A Landau-level droplet of ten bosons at L = 21 with contact repulsion: bounds from smaller clusters

Ten bosons in the plane are restricted to one Landau level, with orbitals of angular momentum 0, 1, 2, … and total angular momentum L = 21, which leaves 653 states. A pair of relative angular momentum m (even) has the energy V_m = 1 at m = 0 and 0 beyond. Bound the least interaction energy E.

Bounds are rounded outwards (lower ones down, upper ones up), the certificate's constant down, and the first term of each S(x) up. Gaps come from the printed numbers.

The energy is Σ V_m n_m, where n_m ≥ 0 is the mean number of pairs with that m, so conditions on the n_m bound it from below. The m of the 45 pairs sum to 10/2 times the part of L that isn't in the centre of mass, so Σ m n_m ≤ 10·21/2 = 105, a mean m ≤ 7/3. That allows n₂ = 45, so it gives only E ≥ 0.

The guiding-centre structure factor at wave number √x is a mean square. Averaged over directions, that says S(x) = 5 exp(x/2) + Σ n_m L_m(x) ≥ 0, with Laguerre's L_m. With the first term rounded up, that optimum has S(1.5) ≈ 10.59 + 45·(−0.875) ≈ −28.8. Imposing it at 19 points up to x = 5 gives 9.46, at n₀ ≈ 9.47, n₂ ≈ 27.05 and n₆ ≈ 8.48 (rounded afterwards). The rounded certificate is V_m ≥ 0.6038 − 0.1287 m + 0.396 L_m(1.5) for m = 0, 2, …, 20, so E ≥ 45·0.6038 − 0.1287·105 − 0.396·10.59 ≥ 9.46.

Clusters give another bound. Let e_k(M) be the least energy of k particles with angular momentum M. Any k of the ten have the same energy per pair as the whole, and a mean internal M ≤ 21(k − 1)/9, so the lower convex hull of e_k over all M ≤ 21 bounds that energy. Only M near the mean are listed, but the hull also takes in the others, bounded by diagonalization or by the hull for k − 1.
k = 3, mean M ≤ 14/3: for M = 0 to 9, e₃ ≥ 3, 3, 1.5, 0.75, 0.75, 0.75, 0, 0, 0, 0. The one internal state at M = 3 has (3 V₀ + 9 V₂)/4. The hull rests on M = 3 and 6, so E ≥ (45/3)·[(4/9)·0.75 + (5/9)·0] ≥ 5.00.
k = 4, mean M ≤ 7: for M = 2 to 12, e₄ ≥ 4, 3, 2, 1.9999, 1.3818, 1.3749, 0.6635, 0.6635, 0.6635, 0.6635, 0. The hull rests on M = 4 and 8, so E ≥ (45/6)·[(1/4)·2 + (3/4)·0.6635] ≥ 7.48.
k = 5, mean M ≤ 28/3: for M = 5 to 14, e₅ ≥ 3.75, 3.7499, 3.547, 2.3764, 2.2579, 1.8005, 1.8005, 1.2296, 1.2296, 1.2296. The hull rests on M = 8 and 10, so E ≥ (45/10)·[(1/3)·2.3764 + (2/3)·1.8005] ≥ 8.96.
k = 6, mean M ≤ 35/3: for M = 7 to 16, e₆ ≥ 5.9999, 5.2123, 4.5863, 3.87, 3.8344, 3.1281, 3.1281, 2.6938, 2.1429, 2.1429. The hull rests on M = 10 and 12, so E ≥ (45/15)·[(1/6)·3.87 + (5/6)·3.1281] ≥ 9.75.
k = 7, mean M ≤ 14: for M = 9 to 19, e₇ ≥ 8.1539, 6.9697, 6.4215, 5.7553, 5.7553, 4.9103, 4.4471, 4.4471, 3.9812, 3.4194, 3.4194. The hull rests on M = 12 and 15, so E ≥ (45/21)·[(1/3)·5.7553 + (2/3)·4.4471] ≥ 10.46.
k = 8, mean M ≤ 49/3: for M = 12 to 21, e₈ ≥ 9.2296, 8.8555, 7.9276, 7.673, 7.0568, 6.7422, 5.9678, 5.9678, 5.3712, 5.0339. The hull rests on M = 14 and 18, so E ≥ (45/28)·[(5/12)·7.9276 + (7/12)·5.9678] ≥ 10.90.

From above, the best single configuration, in the orbitals 0³ 3⁷ (exponents are occupations), has n₀, n₂, …, n₁₄ ≈ 14.81, 19.69, 3.94, 6.56, 0, 0, 0, 0 and, from all its unrounded n_m, E ≤ 14.82. Diagonalization gives 11.58, 22.73, 3.68, 5.73, 1.23, 0.05, 0.01, 0.0002 and E ≤ 11.58.
bound | largest matrix | E ≥ | gap/11.58 | time
pairs | 1 | 0.00 | 100% | –
pairs and S(x) | 1 | 9.46 | 18% | 4 ms
k = 3 | 12 | 5.00 | 57% | 10 ms
k = 4 | 34 | 7.48 | 35% | 20 ms
k = 5 | 101 | 8.96 | 23% | 20 ms
k = 6 | 163 | 9.75 | 16% | 30 ms
k = 7 | 436 | 10.46 | 9.7% | 90 ms
k = 8 | 525 | 10.90 | 5.9% | 80 ms

For L = 18 to 23, the best of these methods, rerun at each L, put E in [12.74, 13.40], [12.12, 13.28], [11.51, 12.27], [10.90, 11.58], [10.29, 11.33], [9.67, 10.61].